Weighted Anderson clusters for the spin-(3/2, ½, ½, ½, 1) Heisenberg kagome strip

Each cell n ∈ ℤ has spins aₙ, bₙ, cₙ, dₙ and fₙ of lengths 3/2, ½, ½, ½ and 1 (ħ = 1), and

H = Σₙ [aₙ·cₙ + bₙ·cₙ + cₙ·dₙ + cₙ·fₙ + aₙ·dₙ + bₙ·fₙ + 0.25 (dₙ·aₙ₊₁ + fₙ·bₙ₊₁)].

Bound the ground-state energy per cell, e, by sharing each coupling among its copies in a finite cluster, equally and then optimally.

Gaps come from the printed, rounded bounds.

If the translates of K add up to H, then e is at least K's lowest level. All bounds are verified and rounded outwards. On the consecutive sites a₁, b₁, c₁, d₁, f₁, a₂, b₂, c₂ (written a₁…c₂), equal shares give

K = (1/2) (a₁·c₁ + a₂·c₂ + b₁·c₁ + b₂·c₂) + c₁·d₁ + c₁·f₁ + a₁·d₁ + b₁·f₁ + (1/4) (d₁·a₂ + f₁·b₂).

The lowest sectors of K begin at −3.937 for total spin ½ (49 multiplets), −4.039 for 3/2 (75), −4.064 for 5/2 (71) and −2.960 for 7/2 (48). So e ≥ −4.064.

The lowest multiplet has ⟨a₁·c₁⟩ = −0.27 and ⟨a₂·c₂⟩ = −1.10; ⟨b₁·c₁⟩ = 0.24 and ⟨b₂·c₂⟩ = −0.39. To first order, moving part of a positive coupling to a copy with a higher mean raises the level. Optimizing and rounding gives

K = a₁·c₁ + b₁·c₁ + c₁·d₁ + c₁·f₁ + a₁·d₁ + b₁·f₁ + 0.25 d₁·a₂ + 0.25 f₁·b₂.

The lowest sectors of K begin at −3.610 for total spin ½, −3.7761 for 3/2, −3.7761 for 5/2 and −3.567 for 7/2. So e ≥ −3.777. These shares leave c₂ out altogether. This cluster's −3.776 in the table below uses the shares before rounding.

Matrix-product states of bond dimension χ give e ≤ −2.919 (χ = 2), −3.396 (χ = 4), −3.631 (χ = 8) and −3.635 (χ = 16 to 48). For 9 of the 17 clusters tried, picked by their results, the table has the lower bound with equal shares, that level's total spin, and the bound with optimized shares. A gap is the distance to −3.635 as a fraction of |e| ≈ 3.635.

cluster | spins | states | equal shares | total spin | gap | optimized | gap | time
f₁…a₃ | 7 | 1152 | −3.684 | 7/2 | 1.3% | −3.684 | 1.3% | 0.02 s
b₁…d₂ | 8 | 768 | −4.703 | ½ | 29% | −4.137 | 14% | 0.07 s
c₁…f₂ | 8 | 1152 | −4.331 | 1 | 19% | −3.840 | 5.6% | 0.08 s
a₁…c₂ | 8 | 1536 | −4.064 | 5/2 | 12% | −3.776 | 3.9% | 0.1 s
d₁…a₃ | 8 | 2304 | −3.738 | 3 | 2.8% | −3.684 | 1.3% | 0.07 s
f₁…b₃ | 8 | 2304 | −3.710 | 3 | 2.1% | −3.684 | 1.3% | 0.05 s
f₁…c₃ | 9 | 4608 | −4.071 | 7/2 | 12% | −3.683 | 1.3% | 0.2 s
a₁…f₂ | 10 | 9216 | −3.684 | 2 | 1.3% | −3.654 | 0.52% | 0.5 s
b₁…b₃ | 11 | 18432 | −4.186 | 3/2 | 15% | −3.676 | 1.1% | 8 s

So −3.654 ≤ e ≤ −3.635. The lower bound comes from the row a₁…f₂, whose shares are listed below. The cluster b₁…d₂, which cuts a₁·c₁, a₁·d₁, f₀·b₁ on the left and c₂·f₂, b₂·f₂, d₂·a₃ on the right, leaves an optimized gap of 0.502, which is 10 times the 0.049 of f₁…b₃, which cuts c₁·f₁, b₁·f₁, d₁·a₂ on the left and a₃·c₃, b₃·c₃, a₃·d₃, b₃·f₃ on the right.

On a₁…f₂, the rounded shares below, listed from left to right, prove e ≥ −3.654. At the optimum, some state of the lowest level gives all copies of a term one mean. The means are uncertified.

term | copies' means at equal shares | new shares | common mean at the optimum | trial state
aₙ·cₙ | −1.08, −1.02 | 0.53, 0.47 | −1.047 | −1.047
bₙ·cₙ | 0.14, 0.15 | 0.52, 0.48 | 0.150 | 0.151
cₙ·dₙ | 0.20, 0.21 | 0.54, 0.46 | 0.209 | 0.209
cₙ·fₙ | −0.53, −0.60 | 0.53, 0.47 | −0.574 | −0.574
aₙ·dₙ | −1.12, −1.24 | 0.82, 0.18 | −1.201 | −1.208
bₙ·fₙ | −0.99, −0.91 | 0.24, 0.76 | −0.961 | −0.970
dₙ·aₙ₊₁ | −0.71 | 0.25 | −0.570 | −0.510
fₙ·bₙ₊₁ | −0.43 | 0.25 | −0.343 | −0.275

With coupling J on dₙ·aₙ₊₁ and fₙ·bₙ₊₁, the cluster a₁…c₂ has these rounded best shares. The upper bounds use χ ≤ 16.

J | equal-share bound | shares of aₙ·cₙ | bₙ·cₙ | e ≥ | e ≤
0.125 | −3.995 | 1, 0 | 1, 0 | −3.621 | −3.552
0.375 | −4.168 | 1, 0 | 1, 0 | −3.958 | −3.747
0.5 | −4.335 | 1, 0 | 1, 0 | −4.160 | −3.887
0.75 | −4.741 | 0.75, 0.25 | 1.25, −0.25 | −4.605 | −4.236